The ground-state spin of Ni₄Mn₃ as a gyroelongated triangular pyramid

Sites 1, 2, 3 are Mn²⁺ (s = 5/2); sites 4, 5, 6, 7 are Ni²⁺ (s = 1). H = Σ J Sᵢ·Sⱼ over 15 bonds (model values, cm⁻¹):
J = 12 on 4–5, 4–6, 5–6
J = 3 on 1–2, 1–3, 2–3
J = 2 on 1–4, 1–5, 1–7, 2–5, 2–6, 2–7, 3–4, 3–6, 3–7
Without diagonalizing, which total spin from 1/2 to 23/2 has the least energy E(S)? M is the total Sᶻ.

Bounds are rounded outwards (lower ones down, upper ones up) unless marked “about”. Differences and the percentage come from the printed bounds.

Lieb–Mattis fails on the loop 1–2–3–1, with its 3 antiferromagnetic bonds. A best collinear state turns 2, 3, 4 down and frustrates 1–5, 1–7, 2–3, 3–4, 5–6, for an energy −137.25 + 2×45.75 = −45.75 and |M| = 1/2. Others tie with it at |M| = 5/2.

S(A) sums the spins on the sites A, and a ⊗ b → c gives the sizes of two spins and of their sum. In a coupled state Sᵢ acts as gᵢS(A) (projection theorem), with g = 1 at first. Joining A to B adds the energy K times the product S(A)·S(B), where K = Σ J gᵢgⱼ over the bonds between them:
  Align S(1,6) to 7/2: g = 2/7 for s = 1 and 5/7 for s = 5/2.
  Align S(3,5) to 7/2: g = 2/7 for s = 1 and 5/7 for s = 5/2.
  S(1,6) with S(3,5), 7/2 ⊗ 7/2 → 3: product (12 − 15.75 − 15.75)/2 = −9.75, K = 3×(5/7)×(5/7) + 2×2×(2/7)×(5/7) + 12×(2/7)×(2/7) = 163/49, energy −6357/196; g scales by 1/2 and 1/2.
  S(1,3,5,6) with S₄, 3 ⊗ 1 → 2: product (6 − 12 − 2)/2 = −4, K = 2×2×(5/14) + 2×12×(1/7) = 34/7, energy −136/7; g scales by (12 − 4)/6 = 4/3 and −1/3.
  S(1,3,4,5,6) with S₂, 2 ⊗ 5/2 → 1/2: product (0.75 − 6 − 8.75)/2 = −7, K = 2×3×(10/21) + 2×2×(4/21) = 76/21, energy −76/3; g scales by (6 − 7)/0.75 = −4/3 and 7/3.
  S(1…6) with S₇, 1/2 ⊗ 1 → 1/2: product (0.75 − 0.75 − 2)/2 = −1, K = 2×2×(−40/63) + 2×(7/3) = 134/63, energy −134/63.
So min E ≤ −6357/196 − 136/7 − 76/3 − 134/63 < −79.322, with S = 1/2. A matrix-product state certifies E(1/2) ≤ −83.674. Any sector with a lower bound above that is out.

Split H − 15.5M into solvable pieces, whose minima add up to a lower bound. M′ is a piece's own M:
  0.5 S(1,2,3)² − 3.5M′ is least at spin 5/2: 0.5×8.75 − 3.5×(5/2) = −4.375
  S(1,4,5)² − 3M′ is least at spin 1/2: 0.75 − 3×(1/2) = −0.75; likewise S(2,5,6)² and S(3,4,6)²
  5 S(4,5,6)² − 9.5M′ is least at spin 0: 5×0 − 9.5×0 = 0
  S(1,2,3,7)² − 9M′ is least at spin 7/2: 15.75 − 9×(7/2) = −15.75
Bonds in several pieces get their full J: 2 + 1 = 3 on 1–2; 10 + 2 = 12 on 4–5 (and bonds equivalent by symmetry). The pieces' fields total 9 + 3.5 + 3 = 15.5 on 1, 2, 3; 9.5 + 2×3 = 15.5 on 4, 5, 6; 9 on 7. The field missing on single spins costs at most 6.5×1 = 6.5. Subtract the squares' s(s+1) terms, 109.625. The sum is −4.375 − 3×0.75 − 15.75 − 6.5 − 109.625 = −138.5, so at M = S, E(S) ≥ −138.5 + 15.5S. That reaches −83.674 at S ≈ 3.54, and excludes S ≥ 9/2.

A moment bound minimizes ⟨H⟩ requiring only ⟨O†O⟩ ≥ 0 for spin polynomials O of a given degree (at degree 3, scalars and vectors on connected sites), and that S² acts as S(S+1) in the moments used. Optimality adds two facts about a sector's lowest state: ⟨[H, Sᵢ·Sⱼ×Sₖ]⟩ = 0, and ⟨[O, [H, O]]⟩ ≥ 0 for O = Σ c Sᵢ·Sⱼ. Certified bounds on E(S) (costs are for S = 1/2), with a dash where one wasn't run:
S | multiplets | degree 1 (6 moments, <0.1 s) ≥ | degree 2 (56, <0.1 s) ≥ | + optimality (56, 0.2 s) ≥ | + degree 3 (321, 0.7 s) ≥ | trial ≤
1/2 | 144 | −101.635 | −85.109 | −85.017 | −83.723 | −83.674
3/2 | 261 | −99.077 | −82.404 | −82.331 | −81.047 | −80.953
5/2 | 330 | −93.390 | −76.145 | – | – | –
7/2 | 342 | −84.641 | −66.906 | – | – | –
The spins not listed are already excluded.

Degree 1 removes none; degree 2 removes S = 3/2, 5/2 and 7/2. E(1/2) is enclosed to 0.049 cm⁻¹ (0.059% of 83.674). So the ground state has S = 1/2. The lowest level of another spin lies between −81.047 + 83.674 = 2.627 and −80.953 + 83.723 = 2.77 cm⁻¹ higher. In H − hM, no higher spin crosses before h = 2.627 cm⁻¹, about 2.8 T at g = 2 (0.9337 cm⁻¹ per tesla).

Uncertified, symmetrized ⟨Sᵢ·Sⱼ⟩ at S = 1/2 in the last relaxation (trial state in brackets), for one bond of each symmetry class: −4.10 (−4.10) on 1–2, −1.15 (−1.14) on 1–4, −0.37 (−0.36) on 1–7, −0.86 (−0.86) on 4–5.